The equation of state of the Hubbard model with correlated hopping on the kagome lattice

Spin-½ electrons move on an infinite two-dimensional lattice with sites A, B and C in each cell. Each cell's bonds, with the far end's cell offset in brackets, are A–B, A–C, B–C, B–A(1,0), C–A(0,1), B–C(1,−1). Each site has four bonds.

  H = Σ_bonds [−t T_ij + κ(X_ij + X_ji)] + Σ_sites U d_i,

with T_ij = Σ_σ (c†_iσ c_jσ + h.c.), n_i = n_i↑ + n_i↓, d_i = n_i↑ n_i↓ and X_ij = Σ_σ (c†_iσ c_jσ + h.c.) n_i,−σ. Here t = 1, κ = 0.2 and U = 16. Let e(n) be the ground-state energy per site at n electrons per site. What do bounds on it prove about the chemical potential, the charge gap at n = 4/3 and phase separation?

Bounds are rounded outwards (lower ones down, upper ones up), the lines' intercepts down and trial values Φ up. Percentages come from the printed numbers.

Lower bounds come from Anderson's argument. In a symmetry-averaged state equivalent terms have equal means, so one cell of H − μ Σ n_i has the same mean as any cluster operator h with the same total coefficient for each type of term. That mean is at least the lowest level of h over all particle numbers. All sites are equivalent. The coefficients are optimized on the sites A00 B00 C00 A01, and then on A01 B01 C01 A02 C10 A11 B11 C11, in 17 s a point. Sites are named by position, so B10 is site B of cell (1,0). Upper bounds are from mean-field states or strips in matrix-product states of bond dimension up to 64. The gap between the two is given relative to the energy that the upper bound gains over uncorrelated sites, filled at random so as to minimize just the on-site terms.

At n = 4/3, with sites numbered from 1 as listed, the coefficients on four sites, at μ = 15.91, round to
  h = −3.87 T_12 − 3.62(T_13 + T_23)/2 + 1.49 T_34 + 3.43(X_12 + X_21)/2 + 1.98(X_13 + X_23)/2 − 0.41(X_31 + X_32)/2 − 1.55 X_34 − 1.05 X_43 + 39.93(d_1 + d_2)/2 + 6.77 d_3 + 1.3 d_4 − 40.73(n_1 + n_2)/2 − 6.01 n_3 − 0.99 n_4.
With 0, 1, 2, … electrons the lowest levels are about 0.00, −24.59, −42.28, −48.33, −48.97, −49.647, −49.647, −49.599, −47.46. The proved minimum gives e ≥ [−49.6475 + 15.91 × 4]/3 ≥ 4.664. A separate certificate, not shown, has less rounded coefficients, and its own minimum over all particle numbers gives 4.666.

The table's other lower bounds, including all those on 8 sites, come from separate certificates that are not shown. Unless stated otherwise, what follows uses the better lower bound in each row. Each certificate holds at every density, as a line of slope μ below e(n).
n | lower bound, 4 sites | lower bound, 8 sites | upper bound | uncorrelated sites | gap | the better bound's line
1/3 | −1.177 | −1.054 | −0.858 | 0 | 23% | −0.541 − 1.539n
2/3 | −1.313 | −1.117 | −0.909 | 0 | 23% | −1.925 + 1.211n
1 | −0.256 | −0.178 | −0.134 | 0 | 33% | −7.799 + 7.621n
4/3 | 4.666 | 4.738 | 4.819 | 5.333 | 16% | −16.322 + 15.795n
5/3 | 10.266 | 10.266 | 10.267 | 10.667 | 0.25% | −18.401 + 17.2n
Exactly, e(0) = 0 and e(2) = 16.

Since e is convex, its slopes on either side of n lie between those of any chords to a lower and a higher density. The best chords give:
  n = 1/3: μ ≥ (−1.054 − 0)/(1/3) ≥ −3.17 and μ ≤ (−0.909 + 1.054)/(1/3) ≤ 0.44
  n = 2/3: μ ≥ (−1.117 + 0.858)/(1/3) ≥ −0.78 and μ ≤ (−0.134 + 1.117)/(1/3) ≤ 2.95
  n = 1: μ ≥ (−0.178 + 0.909)/(1/3) ≥ 2.19 and μ ≤ (4.819 + 0.178)/(1/3) ≤ 15.00
  n = 4/3: μ ≥ (4.738 + 0.134)/(1/3) ≥ 14.61 and μ ≤ (10.267 − 4.738)/(1/3) ≤ 16.59
  n = 5/3: μ ≥ (10.266 − 4.819)/(1/3) ≥ 16.34 and μ ≤ (16 − 10.266)/(1/3) ≤ 17.21
The charge gap at n = 4/3, the jump of the slope, is at most 16.59 − 14.61 = 1.98. Chords cannot show that it is positive.

If two densities coexist, e is linear between them. That rules out these pairs, and any that enclose them:
  0 and 2/3: mixed with weights 1/2 and 1/2, they have energy at least −0.559, but e(1/3) ≤ −0.858;
  1/3 and 1: mixed with weights 1/2 and 1/2, they have energy at least −0.616, but e(2/3) ≤ −0.909;
  2/3 and 4/3: mixed with weights 1/2 and 1/2, they have energy at least 1.810, but e(1) ≤ −0.134;
  1 and 5/3: mixed with weights 1/2 and 1/2, they have energy at least 5.044, but e(4/3) ≤ 4.819;
  4/3 and 2: mixed with weights 1/2 and 1/2, they have energy at least 10.369, but e(5/3) ≤ 10.267.

At a given μ the density minimizes e − μn. A line a + sn and a trial value Φ of e − μn then require a + (s − μ)n ≤ Φ.
  At μ = 2 the state with n = 2/3 reaches −2.242, so n ≥ (−2.242 + 0.541)/(−1.539 − 2) ≥ 0.48 and n ≤ (−2.242 + 7.799)/(7.621 − 2) ≤ 0.99.
  At μ = 6 the state with n = 1 reaches −6.134, so n ≥ (−6.134 + 1.925)/(1.211 − 6) ≥ 0.87 and n ≤ (−6.134 + 7.799)/(7.621 − 6) ≤ 1.03.
  At μ = 9.5 the state with n = 1 reaches −9.634, so n ≥ (−9.634 + 7.799)/(7.621 − 9.5) ≥ 0.97 and n ≤ (−9.634 + 16.322)/(15.795 − 9.5) ≤ 1.07.
  At μ = 13.5 the state with n = 1 reaches −13.634, so n ≥ (−13.634 + 7.799)/(7.621 − 13.5) ≥ 0.99 and n ≤ (−13.634 + 16.322)/(15.795 − 13.5) ≤ 1.18.